The fourth gap of the optical superlattice 1.5 cos 4x − 1.5 cos 6x + 2 cos 8x

An atom on the infinite line has H = −d²/dx² + V with V = 1.5 cos 4x − 1.5 cos 6x + 2 cos 8x, of period π, in recoil units. Bound the gap between bands 4 and 5.

Bounds are rounded outwards (lower ones down, upper ones up). Percentages, and bounds on the gap for this V, come from the printed numbers.

V is even, so by Floquet theory gap n lies between the levels aₙ and bₙ that grow out of cos nx and sin nx. Here they are a₄ and b₄, of period π. Subdividing the period proves V ≥ v = −3.52, against −5 from the amplitudes alone.

a₄ is the third level among 1, cos 2x, cos 4x, …, where
V × 1 = 1.5 cos 4x − 1.5 cos 6x + 2 cos 8x
V cos 2x = 0.75 cos 2x − 0.75 cos 4x + 1.75 cos 6x − 0.75 cos 8x + cos 10x
V cos 4x = 0.75 − 0.75 cos 2x + cos 4x + 0.75 cos 8x − 0.75 cos 10x + cos 12x
Twice the mean of f(H − E)g, for f and g up to cos 4x, is the matrix

  [−2E, 0, 1.5]
  [0, 4.75 − E, −0.75]
  [1.5, −0.75, 17 − E]

At E = 17.112 its pivots in Gaussian elimination (exact in sign) are −34.2, −12.4 and −0.000754. As three are negative, min–max gives a₄ < 17.112. On the omitted waves H − E ≥ q² + v − E, where q ≥ 6 is the wave number. So the Schur complement is at least the matrix minus Σ uuᵀ/(q² + v − E), with u each wave's column of couplings. For the lower bound take E = 17.075:

omitted | u | denominator
cos 6x | (−1.5, 1.75, 0) | 36 − 3.52 − 17.075 = 15.405
cos 8x | (2, −0.75, 0.75) | 64 − 3.52 − 17.075 = 43.405
cos 10x | (0, 1, −0.75) | 100 − 3.52 − 17.075 = 79.405
cos 12x | (0, 0, 1) | 144 − 3.52 − 17.075 = 123.405

The entries that change are
(1, 1): −34.15 − 2.25/15.405 − 4/43.405 ≈ −34.388212
(1, 2): 0 + 2.625/15.405 + 1.5/43.405 ≈ 0.204957
(1, 3): 1.5 − 1.5/43.405 ≈ 1.465442
(2, 2): −12.325 − 3.0625/15.405 − 0.5625/43.405 − 1/79.405 ≈ −12.549352
(2, 3): −0.75 + 0.5625/43.405 + 0.75/79.405 ≈ −0.727595
(3, 3): −0.075 − 0.5625/43.405 − 0.5625/79.405 − 1/123.405 ≈ −0.103147

The pivots become −34.4, −12.5 and 0.000485. As only two are negative, a₄ ≥ 17.075.

b₄ is the second level among sin 2x, sin 4x, sin 6x, …, where
V sin 2x = −0.75 sin 2x + 0.75 sin 4x − 0.25 sin 6x − 0.75 sin 8x + sin 10x
V sin 4x = 0.75 sin 2x − sin 4x + 0.75 sin 8x − 0.75 sin 10x + sin 12x
V sin 6x = −0.25 sin 2x + 0.75 sin 10x − 0.75 sin 12x + sin 14x
Up to sin 6x the matrix is

  [3.25 − E, 0.75, −0.25]
  [0.75, 15 − E, 0]
  [−0.25, 0, 36 − E]

At E = 15.048 its pivots are −11.8, −0.000322 and 21.7. As two are negative, b₄ < 15.048. For the lower bound take E = 15.023:

omitted | u | denominator
sin 8x | (−0.75, 0.75, 0) | 64 − 3.52 − 15.023 = 45.457
sin 10x | (1, −0.75, 0.75) | 100 − 3.52 − 15.023 = 81.457
sin 12x | (0, 1, −0.75) | 144 − 3.52 − 15.023 = 125.457
sin 14x | (0, 0, 1) | 196 − 3.52 − 15.023 = 177.457

The entries that change are
(1, 1): −11.773 − 0.5625/45.457 − 1/81.457 ≈ −11.79765
(1, 2): 0.75 + 0.5625/45.457 + 0.75/81.457 ≈ 0.77158
(1, 3): −0.25 − 0.75/81.457 ≈ −0.25921
(2, 2): −0.023 − 0.5625/45.457 − 0.5625/81.457 − 1/125.457 ≈ −0.05025
(2, 3): 0 + 0.5625/81.457 + 0.75/125.457 ≈ 0.01288
(3, 3): 20.977 − 0.5625/81.457 − 0.5625/125.457 − 1/177.457 ≈ 20.95998

The pivots become −11.8, 0.000212 and 20.9. As only one is negative, b₄ ≥ 15.023.

So 2.027 ≤ a₄ − b₄ ≤ 2.089. With other numbers of waves in each sector:

waves | b₄ | a₄ | uncertainty/gap | time
3 | [15.023, 15.048] | [17.075, 17.112] | 3.0% | 3 ms
4 | [15.024, 15.038] | [17.076, 17.110] | 2.3% | 2 ms
5 | [15.0243, 15.0322] | [17.077, 17.094] | 1.2% | 2 ms
6 | [15.0245959, 15.0246012] | [17.0779, 17.0857] | 0.38% | 3 ms
7 | [15.0245959, 15.0245996] | [17.0781195, 17.0781296] | 0.00067% | 2 ms

The gap therefore lies in [2.0535199, 2.0535337]. Against a₄ ≈ 17.07812, the upper bound from three waves, 17.11126, is 0.03314 too high and the lower one, 17.07548, is 0.00264 too low. Using the smallest denominator throughout would leave it 0.12332 too low. Aronszajn's projection of V − v on the same waves leaves it 0.00178 too low.

Perturbatively, a₄ − b₄ is about twice the amplitude for scattering from wave number −4 to 4. Keeping only forward steps:
−4 → 0 → 4: 0.75×0.75/16 ≈ 0.0352
−4 → 4: 1
Twice their sum is about 2.07, which is 1.01 times the true value.

Changing one amplitude:

amplitude of cos 8x | a₄ − b₄
−2 | [−1.91, −1.90]
0 | [0.0719, 0.0720]
1 | [1.06, 1.07]
2 | [2.05, 2.06]
4 | [4.03, 4.04]
6 | [6.01, 6.02]

The change of sign proves that gap 4 closes for some amplitude between −2 and 0.